Bounds on the spread of a 13a₁ hole in GeCl₂

GeCl₂ lies in the yz plane, with z pointing from Ge along the bisector of its two equal bonds. It has Ge–Cl = 2.21 Å and ∠ClGeCl = 101°. Ĥ is the Coulomb Hamiltonian of 14 electrons (52 more are frozen) in 10 orbitals: 13a₁² 9b₂² 14a₁² 5b₁² 3a₂² 10b₂² 15a₁² of Hartree–Fock (RHF) in cc-pVDZ, and the 3 virtual combinations closest to the STO-3G space. Its rounded integrals define a finite-basis problem, not the continuum one. Energies are in eV, with totals counted from E(RHF) = −2994.431 Eh. The Fock levels are 13a₁ −18.35 (54% on Ge), 9b₂ −14.28 (80% on Cl), 14a₁ −13.52 (88% on Cl), 5b₁ −13.21 (90% on Cl), 3a₂ −12.51 (100% on Cl), 10b₂ −12.18 (100% on Cl), 15a₁ −10.61 (52% on Ge), 6b₁ 1.51 (91% on Ge), 11b₂ 5.79 (76% on Ge) and 16a₁ 5.86 (69% on Ge). Percentages are uncertified weights of orbitals on sets of like atoms and, below, of vectors in excitations i → a of the RHF determinant (only the largest are listed).

ψ is the lowest of 1294 ¹A₁ states (in C₂v). An electron is suddenly removed from 13a₁. Bound the probability F(t) that the ion is left less than t above ψ, from k Lanczos steps on the normalized hole state. Their diagonal and off-diagonal elements a_k and b_k are fixed by its first 2k energy moments (ψ comes from an untimed, verified diagonalization). Bounds are rounded outwards. Widths are taken from the printed bounds; other table entries, intermediate steps and diagnostics use unrounded values.

The 13a₁ spin orbital has occupation 0.9904, and its hole spreads over 3498 ²A₁ states with mean a₁ = 18.465, against Koopmans' 18.35. The variance, b₁² = 3.295², is 30% 9b₂ 15a₁ → 11b₂, 12% 15a₁² → 16a₁ and 8.4% 9b₂ 3a₂ → 6b₁. By Cantelli, F(14) ≤ 3.295²/(3.295² + 4.465²) ≈ 0.353 and F(26) ≥ 7.535²/(3.295² + 7.535²) ≈ 0.839.

With a₂ = 24.307 and b₂ = 5.911, the orthonormal polynomials at t = 20 are p₁ = 1.535/3.295 = 0.4659 and p₂ = (−4.307×0.4659 − 3.295)/5.911 = −0.8969. So a line at 20 can hold at most 1/(1 + 0.4659² + 0.8969²) ≈ 0.495. It does so when the Lanczos matrix is extended to 3×3 with the diagonal element 20 − 5.911×0.4659/(−0.8969) ≈ 23.1, which gives the rounded weights 0.4606 at 15.7, 0.4946 at 20 and 0.0447 at 30.2. By the Chebyshev–Markov–Stieltjes inequalities, its weight below t, without and with that line, encloses the true one: F(20) is in [0.460, 0.956]. No gap is needed.

The chain goes on with (a, b) = (37.3, 12.6), (44.1, 18.3), …, and 32 steps take 400 ms. The table bounds F(t), and its last row the most that any cell of a fine partition of the energy axis can hold:
t | k = 1 | k = 2 | k = 4 | k = 8 | k = 16 | k = 32
14 | [0, 0.353] | [0, 0.165] | [0, 0.043] | [0, 0.014] | [0, 0.008] | [0, 0.001]
16 | [0, 0.642] | [0, 0.555] | [0, 0.456] | [0, 0.429] | [0, 0.392] | [0.055, 0.275]
17 | [0, 0.836] | [0, 0.836] | [0.044, 0.786] | [0.150, 0.738] | [0.232, 0.703] | [0.341, 0.668]
18 | [0, 0.981] | [0.071, 0.916] | [0.356, 0.822] | [0.423, 0.795] | [0.475, 0.769] | [0.620, 0.692]
19 | [0.025, 1] | [0.281, 0.940] | [0.524, 0.851] | [0.548, 0.836] | [0.593, 0.808] | [0.647, 0.763]
20 | [0.178, 1] | [0.460, 0.956] | [0.604, 0.886] | [0.624, 0.869] | [0.667, 0.838] | [0.708, 0.813]
22 | [0.534, 1] | [0.659, 0.982] | [0.686, 0.966] | [0.723, 0.935] | [0.748, 0.912] | [0.788, 0.870]
26 | [0.839, 1] | [0.839, 1] | [0.884, 0.999] | [0.898, 0.998] | [0.916, 0.995] | [0.941, 0.990]
any one line | ≤ 1 | ≤ 0.89 | ≤ 0.77 | ≤ 0.68 | ≤ 0.61 | ≤ 0.45

Diagonalization (uncertified) finds the main lines 0.20 at 15.76 (61% 5b₁ 15a₁ → 6b₁), 0.42 at 16.74 (40% 13a₁ hole), 0.083 at 18.91 (37% 15a₁² → 16a₁) and 0.047 at 20.56 (32% 9b₂ 3a₂ → 6b₁). The widest interval left, at t = 17, is 0.26 eV from the line at 16.74. At k = 32, the moments prove that no state of the ion holds half of the 13a₁ hole, so the orbital picture fails for it.

For each hole, the same bounds on F at a window's two ends bound the weight in it:
hole | occupation | a₁ | b₁ | k | heaviest Ritz line | window | weight in it
13a₁ | 0.990 | 18.46 | 3.29 | 32 | 0.444 at 16.79 | 15 to 19 | [0.644, 0.763]
9b₂ | 0.993 | 14.45 | 3.76 | 32 | 0.864 at 13.25 | 11 to 15 | [0.864, 0.867]
14a₁ | 0.998 | 13.60 | 3.86 | 32 | 0.883 at 12.31 | 10 to 14 | [0.882, 0.885]
5b₁ | 0.995 | 13.32 | 3.76 | 32 | 0.900 at 12.15 | 10 to 14 | [0.899, 0.901]
3a₂ | 0.997 | 12.59 | 3.94 | 32 | 0.913 at 11.43 | 9 to 13 | [0.913, 0.914]
10b₂ | 0.998 | 12.30 | 4.03 | 32 | 0.915 at 11.15 | 9 to 13 | [0.914, 0.915]
15a₁ | 0.980 | 10.85 | 3.83 | 32 | 0.947 at 10.00 | 8 to 12 | [0.946, 0.947]